CO₃²⁹⁺ as a chain of two pairs, lowest π state: a lower bound from the local energy, built term by term

An electron moves around these fixed nuclei, with positions (x, y, z) in bohr:
  1: charge 6 at (0, 0, −1.023)
  2: charge 8 at (0, 0, −0.523)
  3: charge 8 at (0, 0, 0.227)
  4: charge 8 at (0, 0, 0.727)
E is the lowest level that is odd in x. In atomic units, without the constant repulsion between the nuclei, H = −∇²/2 + V, where V is the sum over the nuclei of −(charge)/(distance from the nucleus). The lowest such state is χ = x times a positive function, as it has no nodes beyond those that its symmetry forces. Since ∇²χ = 0, ∇²(χf) = χΔf, where Δf = ∇²f + 2∇χ·∇f/χ.
A variational calculation with many Gaussians gives E ≈ −35.53 (computed). The task is to prove a lower bound without a basis set.

Terms that are alike share a coefficient, and are written as sums:
  Σ is over all the nuclei
  Σ_A is over nucleus 1
  Σ_B is over nucleus 2
  Σ_C is over nucleus 3
  Σ_D is over nucleus 4
  Σ_K is over the pair (1, 2), 0.50 apart
  Σ_L is over the pair (3, 4), 0.50 apart
  Σ_M is over the pair (2, 3), 0.75 apart
Inside a sum, a is the electron's distance from the first nucleus and b from the second. So |∇a| = 1 and Δa = 4/a, and c = ∇a·∇b is the cosine of the angle between the directions to the two nuclei. Also r² = x² + y² + z².

The local energy of φ = χ exp(−S) is
  W = Hφ/φ = V + ΔS/2 − |∇S|²/2.
For any state ψ of this symmetry, integration by parts gives ⟨ψ|H − W|ψ⟩ = ∫|∇ψ − ψ∇φ/φ|²/2 ≥ 0, so E ≥ inf W (Barta's inequality). Here S must be finite inside the region. It may have cusps, but no kink across a surface, which would add a delta function to W. W is concave in the coefficients of S, so optimizing them is a convex problem with one constraint for each configuration, and only a few constraints are active. Adding a multiple of f to S changes W at the rate Δf/2 − ∇S·∇f. It can raise the best bound by at most its coefficient times the sum of these rates, weighted by the active constraints' Lagrange multipliers. Limits are for ε → 0⁺. Where W diverges, the constraint is that its leading coefficient is not negative, and the rates are those of that coefficient. The rates use the printed coefficients. Multipliers and optimized values are only computed. The multipliers add up to 1, apart from those where W diverges, and negligible ones are left out. “Proved” means that W ≥ the bound was verified for all configurations by interval arithmetic on boxes, with 1/r as a coordinate far away, and with each pole bounded through its coefficient. Proved bounds are rounded down, and the gaps and their percentages come from the bounds and E as printed.

Start with S = α Σ_A(a) + β Σ_B(a) + γ Σ_C(a) + δ Σ_D(a), a product of orbitals on all the nuclei. W's poles at the nuclei must not be negative, so α ≥ 3, β ≥ 4, γ ≥ 4 and δ ≥ 4. But far away all the ∇a are parallel, so |∇S|² tends to at least 225, and the best bound is only −225/2. S needs each cusp only near its own nucleus.

Each new term comes from a scan of simple ones, with additive constants sized from the variational calculation. Every candidate in turn is added, with all the coefficients roughly optimized, and one is picked by how close its bound comes to the computed E, with a penalty for a long formula. The other candidates shown are sampled afterwards, favouring those that gain, but leaving out any that beat it or nearly tie. Pairs of the candidates shown are tried too, though some may be skipped. A pair is kept only if it looks clearly better than those tried that include the term picked and have no tiny coefficient. The search also tries dropping a term that it added earlier, or changing any additive constant in it. These tries are reported only when they are adopted.

Round 1. About 330 candidates are tried for a term ηf, including these:
  f = ln(Σ(1/(2 + a))), for which, with m for the sum, ∇m = Σ((−1/(2 + a)²)∇a), Δm = Σ(2/(2 + a)³ − 4/(a(2 + a)²)) and Δf = Δm/m − |∇m|²/m².
  f = ln(Σ_A(exp(−3a)) + Σ_B(exp(−3a)) + 2 Σ_C(exp(−3a)) + Σ_D(exp(−3a))).
  f = Σ_L(a/(a + b)), Δf = Σ_L(4/(a(a + b)) − 2(3 + c)/(a + b)² − 4a/(b(a + b)²) + 4a(1 + c)/(a + b)³).
  f = Σ_B(ln(1 + a)), Δf = Σ_B(4/(a(1 + a)) − 1/(1 + a)²).
With all the coefficients optimized again:
  f | best η | bound
  ln(Σ(1/(2 + a))) | −33 | −37.8
  ln(Σ_A(exp(−3a)) + Σ_B(exp(−3a)) + 2 Σ_C(exp(−3a)) + Σ_D(exp(−3a))) | −1.7 | −36.2
  Σ_L(a/(a + b)) | no gain (meaning under about 1% of what is left to gain)
  Σ_B(ln(1 + a)) | 27 | −39.7
Keep ln(Σ_A(exp(−3a)) + Σ_B(exp(−3a)) + 2 Σ_C(exp(−3a)) + Σ_D(exp(−3a))), so that S = α Σ_A(a) + β Σ_B(a) + γ Σ_C(a) + δ Σ_D(a) + η ln(Σ_A(exp(−3a)) + Σ_B(exp(−3a)) + 2 Σ_C(exp(−3a)) + Σ_D(exp(−3a))).
With η = −1.7, δ = 1.36, γ = −0.33, β = 0.8 and α = 0.55, E ≥ −36.17 is proved, which leaves a gap of 0.64 to the computed E.
At the optimum, the active constraints are:
  (1) (0.33, 0, −0.5), 0.33 from nucleus 2: multiplier 0.54
  (2) (0.4, 0, 0.42), 0.44 from nucleus 3: multiplier 0.46
  (3) (ε, 0, 0.227), on nucleus 3: εW → 2γ − 5.1η − 8 (to three digits), multiplier 0.26

Round 2. About 320 candidates are tried for a term ζf, including these:
  f = Σ_L(ab/(0.1 + a + b)), Δf = Σ_L(4a/(b(0.1 + a + b)) + 4b/(a(0.1 + a + b)) + 2c/(0.1 + a + b) − 2a(3 + c)/(0.1 + a + b)² − 2b(3 + c)/(0.1 + a + b)² + 4ab(1 + c)/(0.1 + a + b)³).
  f = ln(Σ(exp(−3a))), for which, with m for the sum, ∇m = Σ((−3 exp(−3a))∇a), Δm = Σ((9 − 12/a) exp(−3a)) and Δf = Δm/m − |∇m|²/m².
  f = Σ_K(1/(0.2 + ab)), Δf = Σ_K(−4a/(b(0.2 + ab)²) − 4b/(a(0.2 + ab)²) − 2c/(0.2 + ab)² + 2a²/(0.2 + ab)³ + 2b²/(0.2 + ab)³ + 4abc/(0.2 + ab)³).
  f = z²/√(0.05 + r²), Δf = −9z²/((0.05 + r²)√(0.05 + r²)) + 3r²z²/((0.05 + r²)²√(0.05 + r²)) + 2/√(0.05 + r²).
  f = ln(Σ(1/(0.2 + a)⁴)), for which, with m for the sum, ∇m = Σ((−4/(0.2 + a)⁵)∇a), Δm = Σ(20/(0.2 + a)⁶ − 16/(a(0.2 + a)⁵)) and Δf = Δm/m − |∇m|²/m².
  f = ln(Σ_A(exp(−3a)) + 0.1 Σ_B(exp(−3a)) + Σ_C(exp(−3a)) + Σ_D(exp(−3a))).
  f = Σ_M(ln(0.5 + (a − b)²)), Δf = Σ_M(8(a − b)/(a(0.5 + (a − b)²)) − 8(a − b)/(b(0.5 + (a − b)²)) + 4(1 − c)/(0.5 + (a − b)²) + 8(a − b)²(c − 1)/(0.5 + (a − b)²)²).
With all the coefficients optimized again:
  f | rates at (1), (2), (3) | weighted sum | best ζ | bound
  Σ_L(ab/(0.1 + a + b)) | −0.16, −0.45, 1.7 | 0.15 | 0.22 | −36.13
  ln(Σ(exp(−3a))) | −0.80, 3.0, −4.4 | −0.20 | −0.20 | −36.13
  Σ_K(1/(0.2 + ab)) | 1.1, 2.0, 0 | 1.5 | 0.075 | −36.10
  z²/√(0.05 + r²) | −0.65, −0.41, 0 | −0.54 | −0.17 | −36.11
  ln(Σ(1/(0.2 + a)⁴)) | 3.0, 12, −40 | −3.3 | −0.0069 | −36.15
  ln(Σ_A(exp(−3a)) + 0.1 Σ_B(exp(−3a)) + Σ_C(exp(−3a)) + Σ_D(exp(−3a))) | 1.3, 2.6, −4.8 | 0.65 | 0.38 | −35.98
  Σ_M(ln(0.5 + (a − b)²)) | −0.96, −0.37, −2.8 | −1.4 | −0.18 | −35.94
Keep Σ_M(ln(0.5 + (a − b)²)), so that S = α Σ_A(a) + β Σ_B(a) + γ Σ_C(a) + δ Σ_D(a) + η ln(Σ_A(exp(−3a)) + Σ_B(exp(−3a)) + 2 Σ_C(exp(−3a)) + Σ_D(exp(−3a))) + ζ Σ_M(ln(0.5 + (a − b)²)).
With ζ = −0.18, η = −1.54, δ = 1.35, γ = −0.18, β = 1.1 and α = 0.36, E ≥ −35.96 is proved, which leaves a gap of 0.43.
At the optimum, the active constraints are:
  (1) (0.37, 0, −0.46), 0.38 from nucleus 2: multiplier 0.5
  (2) (0.33, 0, 0.37), 0.36 from nucleus 3: multiplier 0.22
  (3) (0.33, 0, −0.11), 0.47 from nucleus 3: multiplier 0.2
  (4) (0, 0, 1), 0.27 from nucleus 4: multiplier 0.08
  (5) (ε, 0, 0.227), on nucleus 3: εW → 2γ − 5.1η − 2.82ζ − 8 (to three digits), multiplier 0.18

Round 3. About 310 candidates are tried for a term κf, including these:
  f = ln(Σ(1/(1 + a²))), for which, with m for the sum, ∇m = Σ((−2a/(1 + a²)²)∇a), Δm = Σ(8a²/(1 + a²)³ − 10/(1 + a²)²) and Δf = Δm/m − |∇m|²/m².
  f = ln(Σ_A(exp(−2a)) + Σ_B(exp(−2a)) + 0.7 Σ_C(exp(−2a)) + Σ_D(exp(−2a))).
  f = Σ_L((a − b)³), Δf = Σ_L(−12a²/b + 48a + 12b²/a − 48b − 12ac + 12bc).
  f = Σ_K(ln(0.05 + ab)), Δf = Σ_K(4a/(b(0.05 + ab)) + 4b/(a(0.05 + ab)) + 2c/(0.05 + ab) − a²/(0.05 + ab)² − b²/(0.05 + ab)² − 2abc/(0.05 + ab)²).
  f = 1/(0.2 + r²), Δf = 8r²/(0.2 + r²)³ − 10/(0.2 + r²)².
  f = 1/(0.5 + r²), Δf = 8r²/(0.5 + r²)³ − 10/(0.5 + r²)².
With all the coefficients optimized again:
  f | rates at (1), (2), (3), (4), (5) | weighted sum | best κ | bound
  ln(Σ(1/(1 + a²))) | −0.18, −0.42, −0.93, 2.3, 0 | −0.18 | −0.80 | −35.86
  ln(Σ_A(exp(−2a)) + Σ_B(exp(−2a)) + 0.7 Σ_C(exp(−2a)) + Σ_D(exp(−2a))) | 0.33, −0.10, −0.96, 2.6, −2.0 | −0.20 | −0.098 | −35.93
  Σ_L((a − b)³) | 0.015, −0.55, 0.29, −3.6, 1.5 | −0.074 | no gain
  Σ_K(ln(0.05 + ab)) | −1.1, −1.8, 3.5, −7.2, 0 | −0.82 | −0.086 | −35.89
  1/(0.2 + r²) | 6.2, 6.6, −5.3, 8.9, 0 | 4.2 | 0.0073 | −35.92
  1/(0.5 + r²) | 1.3, 0.76, −3.3, 5.4, 0 | 0.59 | 0.031 | −35.93
Keep ln(Σ(1/(1 + a²))), so that S = α Σ_A(a) + β Σ_B(a) + γ Σ_C(a) + δ Σ_D(a) + η ln(Σ_A(exp(−3a)) + Σ_B(exp(−3a)) + 2 Σ_C(exp(−3a)) + Σ_D(exp(−3a))) + ζ Σ_M(ln(0.5 + (a − b)²)) + κ ln(Σ(1/(1 + a²))).
With κ = −0.8, ζ = −0.17, η = −1.54, δ = 1, γ = −0.16, β = 0.8 and α = 0.27, E ≥ −35.87 is proved, which leaves a gap of 0.34.
At the optimum, the active constraints are:
  (1) (0.35, 0, −0.42), 0.36 from nucleus 2: multiplier 0.54
  (2) (0.48, 0, −0.03), 0.54 from nucleus 3: multiplier 0.24
  (3) (0.38, 0, 0.42), 0.43 from nucleus 3: multiplier 0.18
  (4) (0, 0, 0.89), 0.16 from nucleus 4: multiplier 0.04
  (5) (ε, 0, 0.227), on nucleus 3: εW → 2γ − 5.1η − 2.82ζ − 8 (to three digits), multiplier 0.29

Round 4. About 310 candidates are tried for a term νf, including these:
  f = ln(0.2 + r²), Δf = 10/(0.2 + r²) − 4r²/(0.2 + r²)².
  f = Σ_M((a − b)⁴), Δf = Σ_M(16(a − b)³/a − 16(a − b)³/b + 24(1 − c)(a − b)²).
  f = z/(0.5 + r²)², Δf = 24r²z/(0.5 + r²)⁴ − 28z/(0.5 + r²)³.
  f = 1/(0.5 + r²).
  f = z/(0.2 + r²)², Δf = 24r²z/(0.2 + r²)⁴ − 28z/(0.2 + r²)³.
With all the coefficients optimized again:
  f | rates at (1), (2), (3), (4), (5) | weighted sum | best ν | bound
  ln(0.2 + r²) | 0.28, −2.6, −2.6, −9.2, 0 | −1.3 | −0.12 | −35.73
  Σ_M((a − b)⁴) | 1.15, 0.194, 0.572, −2.70, −3.38 | −0.32 | −0.047 | −35.85
  z/(0.5 + r²)² | 2.3, 1.7, −1.2, 3.4, 0 | 1.6 | 0.029 | −35.83
  1/(0.5 + r²) | 0.25, 2.4, 2.5, 6.0, 0 | 1.4 | 0.11 | −35.71
  z/(0.2 + r²)² | −0.46, 4.0, 6.2, 12, 0 | 2.3 | 0.0043 | −35.85
Keep 1/(0.5 + r²), so that S = α Σ_A(a) + β Σ_B(a) + γ Σ_C(a) + δ Σ_D(a) + η ln(Σ_A(exp(−3a)) + Σ_B(exp(−3a)) + 2 Σ_C(exp(−3a)) + Σ_D(exp(−3a))) + ζ Σ_M(ln(0.5 + (a − b)²)) + κ ln(Σ(1/(1 + a²))) + ν/(0.5 + r²).
With ν = 0.11, κ = −1.1, ζ = −0.11, η = −1.55, δ = 0.92, γ = −0.1, β = 0.87 and α = 0.103, E ≥ −35.718 is proved, which leaves a gap of 0.19.
At the optimum, the active constraints are:
  (1) (0.29, 0, 0.21), 0.29 from nucleus 3: multiplier 0.47
  (2) (0.35, 0, −0.46), 0.36 from nucleus 2: multiplier 0.25
  (3) (0.62, 0, 0.23), 0.62 from nucleus 3: multiplier 0.24
  (4) (0, 0, 0.86), 0.13 from nucleus 4: multiplier 0.04
  (5) (ε, 0, 0.227), on nucleus 3: εW → 2γ − 5.1η − 2.82ζ − 8 (to three digits), multiplier 0.012

Round 5. About 300 candidates are tried for a term τf, including these:
  f = ln(Σ_A(exp(−4a)) + Σ_B(exp(−4a)) + Σ_C(exp(−4a)) + 0.03 Σ_D(exp(−4a))).
  f = Σ_L(1/(0.5 + ab)), Δf = Σ_L(−4a/(b(0.5 + ab)²) − 4b/(a(0.5 + ab)²) − 2c/(0.5 + ab)² + 2a²/(0.5 + ab)³ + 2b²/(0.5 + ab)³ + 4abc/(0.5 + ab)³).
  f = Σ_K((a − b)²), Δf = Σ_K(20 − 8a/b − 8b/a − 4c).
  f = Σ_B(ln(0.5 + a)), Δf = Σ_B(4/(a(0.5 + a)) − 1/(0.5 + a)²).
With all the coefficients optimized again:
  f | rates at (1), (2), (3), (4), (5) | weighted sum | best τ | bound
  ln(Σ_A(exp(−4a)) + Σ_B(exp(−4a)) + Σ_C(exp(−4a)) + 0.03 Σ_D(exp(−4a))) | −5.41, −0.477, 11.6, 7.46, −7.54 | 0.33 | 0.15 | −35.693
  Σ_L(1/(0.5 + ab)) | −1.90, 1.02, 4.66, −13.4, −4.00 | −0.10 | −0.047 | −35.711
  Σ_K((a − b)²) | −0.21, 0.67, 0.50, −0.38, 0 | 0.17 | 0.37 | −35.669
  Σ_B(ln(0.5 + a)) | 0.50, 0.27, −1.6, −3.1, 0 | −0.21 | −0.32 | −35.676
Keep Σ_K((a − b)²), so that S = α Σ_A(a) + β Σ_B(a) + γ Σ_C(a) + δ Σ_D(a) + η ln(Σ_A(exp(−3a)) + Σ_B(exp(−3a)) + 2 Σ_C(exp(−3a)) + Σ_D(exp(−3a))) + ζ Σ_M(ln(0.5 + (a − b)²)) + κ ln(Σ(1/(1 + a²))) + ν/(0.5 + r²) + τ Σ_K((a − b)²).
With τ = 0.37, ν = 0.1, κ = −1, ζ = −0.06, η = −1.532, δ = 0.99, γ = 0.008, β = 1.14 and α = −0.21, E ≥ −35.673 is proved, which leaves a gap of 0.14.

Round 6. About 290 candidates are tried for a term ξf, including these:
  f = ln(Σ(exp(−5a))), for which, with m for the sum, ∇m = Σ((−5 exp(−5a))∇a), Δm = Σ((25 − 20/a) exp(−5a)) and Δf = Δm/m − |∇m|²/m².
  f = Σ_L(1/(a + b)), Δf = Σ_L(−4/(a(a + b)²) − 4/(b(a + b)²) + 4(1 + c)/(a + b)³).
  f = ln(Σ_A(exp(−2a)) + Σ_B(exp(−2a)) + Σ_C(exp(−2a)) + 10 Σ_D(exp(−2a))).
  f = Σ_C(√(0.2 + a²)), Δf = Σ_C(5/√(0.2 + a²) − a²/((0.2 + a²)√(0.2 + a²))).
With all the coefficients optimized again:
  f | best ξ | bound
  ln(Σ(exp(−5a))) | 0.025 | −35.666
  Σ_L(1/(a + b)) | 0.017 | −35.632
  ln(Σ_A(exp(−2a)) + Σ_B(exp(−2a)) + Σ_C(exp(−2a)) + 10 Σ_D(exp(−2a))) | 0.15 | −35.645
  Σ_C(√(0.2 + a²)) | 0.14 | −35.638
Keep Σ_L(1/(a + b)), so that S = α Σ_A(a) + β Σ_B(a) + γ Σ_C(a) + δ Σ_D(a) + η ln(Σ_A(exp(−3a)) + Σ_B(exp(−3a)) + 2 Σ_C(exp(−3a)) + Σ_D(exp(−3a))) + ζ Σ_M(ln(0.5 + (a − b)²)) + κ ln(Σ(1/(1 + a²))) + ν/(0.5 + r²) + τ Σ_K((a − b)²) + ξ Σ_L(1/(a + b)).
With ξ = 0.017, τ = 0.4, ν = 0.11, κ = −0.9, ζ = −0.063, η = −1.541, δ = 1.01, γ = 0.05, β = 1.155 and α = −0.188, E ≥ −35.636 is proved, which leaves a gap of 0.11.

In all, S = −0.188 Σ_A(a) + 1.155 Σ_B(a) + 0.05 Σ_C(a) + 1.01 Σ_D(a) − 1.541 ln(Σ_A(exp(−3a)) + Σ_B(exp(−3a)) + 2 Σ_C(exp(−3a)) + Σ_D(exp(−3a))) − 0.063 Σ_M(ln(0.5 + (a − b)²)) − 0.9 ln(Σ(1/(1 + a²))) + 0.11/(0.5 + r²) + 0.4 Σ_K((a − b)²) + 0.017 Σ_L(1/(a + b))
gives E ≥ −35.636. The gap is 0.30% of the binding energy, −E.